Casimir inequalities for the spin-(5/2, 1, ½) Heisenberg three-leg ladder

Each cell n ∈ ℤ has spins aₙ, bₙ and cₙ of lengths 5/2, 1 and ½ (ħ = 1), and

H = Σₙ [−2 (aₙ·aₙ₊₁ + bₙ·bₙ₊₁ + cₙ·cₙ₊₁) + aₙ·bₙ + bₙ·cₙ].

Bound the ground-state energy per cell, e, in exact rationals by adding angular momenta.

Bounds and percentage ranges are rounded outwards (lower ends down, upper ends up). The gap and percentages come from the printed bounds.

Averaged over n, let x = ⟨aₙ·aₙ₊₁⟩, y = ⟨bₙ·bₙ₊₁⟩, z = ⟨cₙ·cₙ₊₁⟩, u = ⟨aₙ·bₙ⟩ and v = ⟨bₙ·cₙ⟩, so that e = −2x − 2y − 2z + u + v. A block here is two groups of spins, with one coupling inside each and one between them. The pairs in a group of total length A add up to [A(A + 1) − Σs(s + 1)]/2, and groups of lengths A ≥ B have a scalar product in [−B(A + 1), AB]. A block's lowest level is a linear inequality on the means, and a linear program combines these.

Single bonds give x ≤ 25/4, y ≤ 1, z ≤ 1/4, u ≥ −7/2 and v ≥ −1, so e ≥ −25/2 − 2 − 1/2 − 7/2 − 1 = −39/2 = −19.5.

Blocks of three spins:
- b₁·(a₁ + c₁) ≥ −1×(3 + 1), so u + v ≥ −4 (the last optimum had −9/2).
Then e = −2x − 2y − 2z + (u + v) ≥ −25/2 − 2 − 1/2 − 4 = −19. An optimal point is x = 25/4, y = 1, z = 1/4, u = −7/2, v = −1/2. Such blocks of four, five or six gain nothing in x, y, z, u and v alone.

All two-group blocks of up to six among seven consecutive spins (ordered a₁, b₁, c₁, a₂, …), with 15 unknowns, stay at −19.

From above, take products of blocks in which two groups at full length are coupled to their least total spin. The projection theorem gives the moments, and a bond between blocks has their product. Periods of 1, 2 and 3 cells were searched.
- Single spins, repeated every cell: point a₁, c₁ up and b₁ down. Then x = 25/4, y = 1, z = 1/4, u = −5/2 and v = −1/2, so e ≤ −18.
- Pairs: nothing lower was found.
- Up to five spins: nothing lower was found.

Numerically, locally translation-invariant density matrices on 7 spins certify e ≥ −18.459 (4 s for the best cluster tried), and a matrix-product state of bond dimension 32 certifies e ≤ −18.333 (2 s). The gap between the rational bounds −19 and −18 is 1.00, about 5.5% of |e| ≈ 18.333. By the numerical bounds, the rational lower bound's own error is 54 to 67% of that gap.

The matrix-product state has x = 6.2067, y = 0.9727, z = 0.2449, u = −2.8660 and v = −0.6191 (uncertified). Its excess over −19 is the sum of each inequality's slack times its multiplier:

inequality | slack | multiplier | product
x ≤ 25/4 | 0.0433 | 2 | 0.0866
y ≤ 1 | 0.0273 | 2 | 0.0546
z ≤ 1/4 | 0.0051 | 2 | 0.0102
u + v ≥ −4 | 0.5149 | 1 | 0.5149

These products, from the rounded means, add up to 0.6663.